A particle in a polyomino of 17 squares

· · · · A B ·
· C · D E · ·
F G H I J K L
· M N O P Q ·

A to Q are unit squares. Bound the lowest eigenvalue λ of the continuum −∇² in the lettered region, with ψ = 0 on its walls. How much does λ rise when one square is removed?

Bounds, including those on each rise, are rounded outwards (lower ones down, upper ones up). Gaps and rises come from the printed bounds.

Enlarging the region lowers λ, so the enclosing 7×4 box gives λ ≥ π²(1/49 + 1/16) ≥ 0.8182. Rounding it into a disc of the same area 17 also lowers it (Faber–Krahn), so λ ≥ 2.4048²π/17 ≥ 1.068. Along a wall-to-wall chord of length ℓ, the kinetic energy is at least π²/ℓ² per unit probability. Summed over the axis-parallel chords through a point, 1/ℓ² is 1/49 + 1/16 = 65/784 in J; 1/25 + 1/16 = 41/400 in P; 1/49 + 1/9 = 58/441 in G and I; 1/25 + 1/9 = 34/225 in M and O; 1/49 + 1/4 = 53/196 in H and K; 1/25 + 1/4 = 29/100 in N and Q; and no less in A, B, C, D, E, F and L. So λ ≥ 65π²/784 ≥ 0.8182.

The inscribed 5×2 rectangle GHIJKMNOPQ gives λ ≤ 29π²/100 ≤ 2.863. A better trial state mixes the normalized ground states of two rectangles, each extended by zero: u₁ on GHIJKMNOPQ (5×2, level 2.863) and u₂ on DEIJOP (2×3, level 3.565). Where they overlap, (∫uᵢuⱼ, ∫∇uᵢ·∇uⱼ) is (0.597, 0.892) for u₁u₂. These are rounded to the safe side, and ψ = 5u₁ + 3u₂ has ∫ψ² ≥ 51.91 and ∫|∇ψ|² ≤ 130.42, so λ ≤ 2.513.

Hersch's method gives each shared edge its own number p, and adds p∫ψ² over that edge to the energy on one side and −p∫ψ² on the other, which changes nothing in total. Each square then separates into intervals with these Robin coefficients at their ends (∞ at walls), and λ is at least the lowest square's level. The table gives each interval's two coefficients and its ground state, with rounded constants and coordinates measured within the square, and adds up the exact levels, each rounded down.

square | x ends: ground state | y ends: ground state | level ≥
A | (∞, 2.82): sin(2.43x) | (−2.05, ∞): sinh(1.97(1−y)) | 5.906 − 3.890 = 2.016
B | (−2.82, ∞): sinh(2.80(1−x)) | (∞, ∞): sin(πy) | −7.836 + 9.869 = 2.033
C | (∞, ∞): sin(πx) | (−2.82, ∞): sinh(2.80(1−y)) | 9.869 − 7.836 = 2.033
D | (∞, −0.14): sin(1.48x) | (−1.05, ∞): sinh(0.389(1−y)) | 2.179 − 0.152 = 2.027
E | (0.14, ∞): sin(1.66(1−x)) | (−0.99, 2.05): sinh(0.851(1−y) + 0.44) | 2.739 − 0.725 = 2.014
F | (∞, −2.82): sinh(2.80x) | (∞, ∞): sin(πy) | −7.836 + 9.869 = 2.033
G | (2.82, −0.6): sin(0.548x + 0.19) | (0.24, 2.82): sin(1.31(1−y) + 0.44) | 0.300 + 1.729 = 2.029
H | (0.6, −0.93): cosh(0.995x + 0.70) | (0.29, ∞): sin(1.74(1−y)) | −0.991 + 3.014 = 2.023
I | (0.93, 0.06): cos(0.881x − 0.81) | (0.41, 1.05): cos(1.11y − 0.35) | 0.775 + 1.233 = 2.008
J | (−0.06, 1.29): cos(0.897x + 0.067) | (0.42, 0.99): cos(1.10y − 0.37) | 0.803 + 1.206 = 2.009
K | (−1.29, 2.82): sinh(1.20(1−x) + 0.45) | (0.55, ∞): sin(1.86(1−y)) | −1.437 + 3.454 = 2.017
L | (−2.82, ∞): sinh(2.80(1−x)) | (∞, ∞): sin(πy) | −7.836 + 9.869 = 2.033
M | (∞, −0.98): sin(0.244x) | (∞, −0.24): sin(1.40y) | 0.059 + 1.963 = 2.022
N | (0.98, −0.4): sin(0.397x + 0.38) | (∞, −0.29): sin(1.36y) | 0.157 + 1.851 = 2.008
O | (0.4, 0.08): cos(0.663x − 0.54) | (∞, −0.41): sin(1.26y) | 0.439 + 1.575 = 2.014
P | (−0.08, 0.72): cos(0.691x + 0.12) | (∞, −0.42): sin(1.25y) | 0.477 + 1.551 = 2.028
Q | (−0.72, ∞): sin(0.891(1−x)) | (∞, −0.55): sin(1.11y) | 0.794 + 1.234 = 2.028

Hence λ ≥ 2.008, set by I and N. Subdividing tightens this. Each row below uses the optimal p on its grid for the lower bound, and Rayleigh–Ritz with piecewise biquadratic functions for the upper one. Graded parts grow as 1:3:5:… from both ends.

parts per side | numbers p | functions | lower | upper | gap/upper | time
1 | 21 | 43 | 2.015 | 2.200 | 8.4% | 9 ms
2 equal | 110 | 221 | 2.083 | 2.179 | 4.4% | 30 ms
4 equal | 492 | 985 | 2.126 | 2.171 | 2.1% | 60 ms
8 equal | 2072 | 4145 | 2.148 | 2.168 | 0.92% | 0.2 s
8 graded | 2072 | 4145 | 2.156 | 2.167 | 0.51% | 0.2 s
16 graded | 8496 | 16993 | 2.1630 | 2.1659 | 0.13% | 1.1 s

The certificate's 2.008 closes 86% of the gap between Faber–Krahn's 1.068 and the upper bound 2.1659.

Removing a square can only raise λ. The same method encloses the new level, here for seven of the squares, favouring the well-occupied ones, beside the (uncertified) probability that each held before. Rises are measured from [2.1630, 2.1659].

removed | probability | lower | upper | rise
D | 4.1% | 2.682 | 2.686 | 23% to 25%
I | 26% | 4.174 | 4.188 | 92% to 94%
J | 23% | 3.240 | 3.247 | 49% to 51%
N | 5.4% | 2.527 | 2.535 | 16% to 18%
O | 13% | 3.468 | 3.485 | 60% to 62%
P | 11% | 3.034 | 3.045 | 40% to 41%
Q | 2.1% | 2.390 | 2.397 | 10% to 11%